Lower bounds from smaller clusters, for charges (+3, +3, −2, −4) of masses (10, 10, 2, 1)

Four point charges move in continuous three-dimensional space, with H = Σ pᵢ²/2mᵢ + Σᵢ<ⱼ qᵢqⱼ/rᵢⱼ and ħ = 1. Particles 1 to 4 have charges +3, +3, −2, −4 and masses 10, 10, 2, 1. E is the bottom of the spectrum, at zero total momentum, with identical particles symmetric in space. Labels such as 13 name groups of particles. Bound E by splitting H.

Bounds are rounded outwards (lower ones down, upper ones up). Gaps, and percentages of them, come from the printed numbers.

If H is split into pieces, E is at least the sum of their ground energies. An attraction −g/r with kinetic energy νk²/2, where the momentum k is conjugate to the separation, has the ground energy −g²/(2ν). An isolated pair has ν = 1/mᵢ + 1/mⱼ:
attracting pairs | g | ν | energy alone
13, 23 | 6 | 0.6 | −30
14, 24 | 12 | 1.1 | −65.45

Drop the repulsions (12, 34) and divide each particle's kinetic energy equally among its attractions. Rounded down, the pairs get ν₁₃ = ν₂₃ = 0.3; ν₁₄ = ν₂₄ = 0.55, so E ≥ −½[2 × 36/0.3 + 2 × 144/0.55] ≥ −381.82. Tuning the shares was found to gain under 1%.

At zero total momentum p₁ can be eliminated, and any combination Σcₙpₙ with cⱼ − cᵢ = 1 (and c₁ = 0) is conjugate to the separation of i and j. A semidefinite program picks
k₁₃ = 0.29p₂ + p₃ + 0.171p₄, ν₁₃ = 0.375
k₁₄ = 0.306p₂ + 0.18p₃ + p₄, ν₁₄ = 0.73
k₂₃ = −0.29p₂ + 0.71p₃ − 0.119p₄, ν₂₃ = 0.375
k₂₄ = −0.306p₂ − 0.126p₃ + 0.694p₄, ν₂₄ = 0.73
To three decimals, Σνk² is 0.2p₂² + 0.599p₃² + 1.098p₄² + 0.2p₂·p₃ + 0.2p₂·p₄ + 0.2p₃·p₄, and twice the kinetic energy is 0.2p₂² + 0.6p₃² + 1.1p₄² + 0.2p₂·p₃ + 0.2p₂·p₄ + 0.2p₃·p₄. Unrounded, the latter minus the former is positive semidefinite. So E ≥ −½[2 × 36/0.375 + 2 × 144/0.73] ≥ −293.27.

A triple can also keep part of a repulsion. Each takes a positive part of the kinetic form, which fixes its three ν (rounded here, with their shares of the isolated values; the rest of each is spent in triples that lack that pair). Its energy is at least inf (hφ)/φ for its Hamiltonian h and any φ > 0 (Barta). Here log φ is a polynomial of 255 terms in compactified distances, and Bernstein expansions verify the infimum. With optimized shares:
134 (and likewise 234): potential −3.66/r₁₃ − 3.48/r₁₄ + 4/r₃₄, with ν₁₃ = 0.2638 (44%), ν₁₄ = 0.2385 (22%), ν₃₄ = 0.0886 (5.9%). Its pair 13 alone would have −25.39, and the triple is above −25.669.
123: potential −2.34/r₁₃ − 2.34/r₂₃ + 1.71/r₁₂, with ν₁₃ = 0.2586 (43%), ν₂₃ = 0.2586 (43%), ν₁₂ = 0.0044 (2.2%). Its pair 13 alone would have −10.59, and the triple is above −15.523.
124: potential −8.52/r₁₄ − 8.52/r₂₄ + 7.29/r₁₂, with ν₁₄ = 0.8104 (74%), ν₂₄ = 0.8104 (74%), ν₁₂ = 0.0171 (8.6%). Its pair 14 alone would have −44.79, and the triple is above −58.713.
So E ≥ −2 × 25.669 − 15.523 − 58.713 ≥ −125.58.

From above, 200 correlated Gaussians give E ≤ −108.62, in ball arithmetic. Relative to that energy:
pieces | E ≥ | gap | seconds
pairs, equal shares | −381.82 | 252% | –
pairs, mixed momenta | −293.27 | 170% | 0.02
triples | −125.58 | 16% | 54
Thus −125.58 ≤ E ≤ −108.62, from the row for triples. Triples close 91% of the gap that pairs leave.

The rest is uncertified. The triples' own trial energies add up to −124.84, so up to about 4.4% of their gap comes from bounding them, and the rest from the splitting. With the repulsions dropped, the best triples would give about −280. In the Gaussian state the repulsion is 56.6 (12) and 43.0 (34), or 54% of the pairs' gap of 184.65. Each triple's mean in that state exceeds its bound. The last column is the loss, relative to |E|, of the best splitting without that triple and its copies.
triple | mean | excess, over all copies | loss without it
134 (×2) | −19.709 | 11.920 | 38%
123 | −13.667 | 1.856 | 4.7%
124 | −55.536 | 3.177 | 64%

The relaxations' optimal ⟨1/r⟩, beside the Gaussian state's:
pairs | coupling | pairs' optimum | triples' optimum | Gaussians
12 | +9 | dropped | 5.8 | 6.29
13, 23 | −6 | 16.0 | 8.7 | 7.70
14, 24 | −12 | 16.4 | 9.4 | 9.35
34 | +8 | dropped | 3.5 | 5.37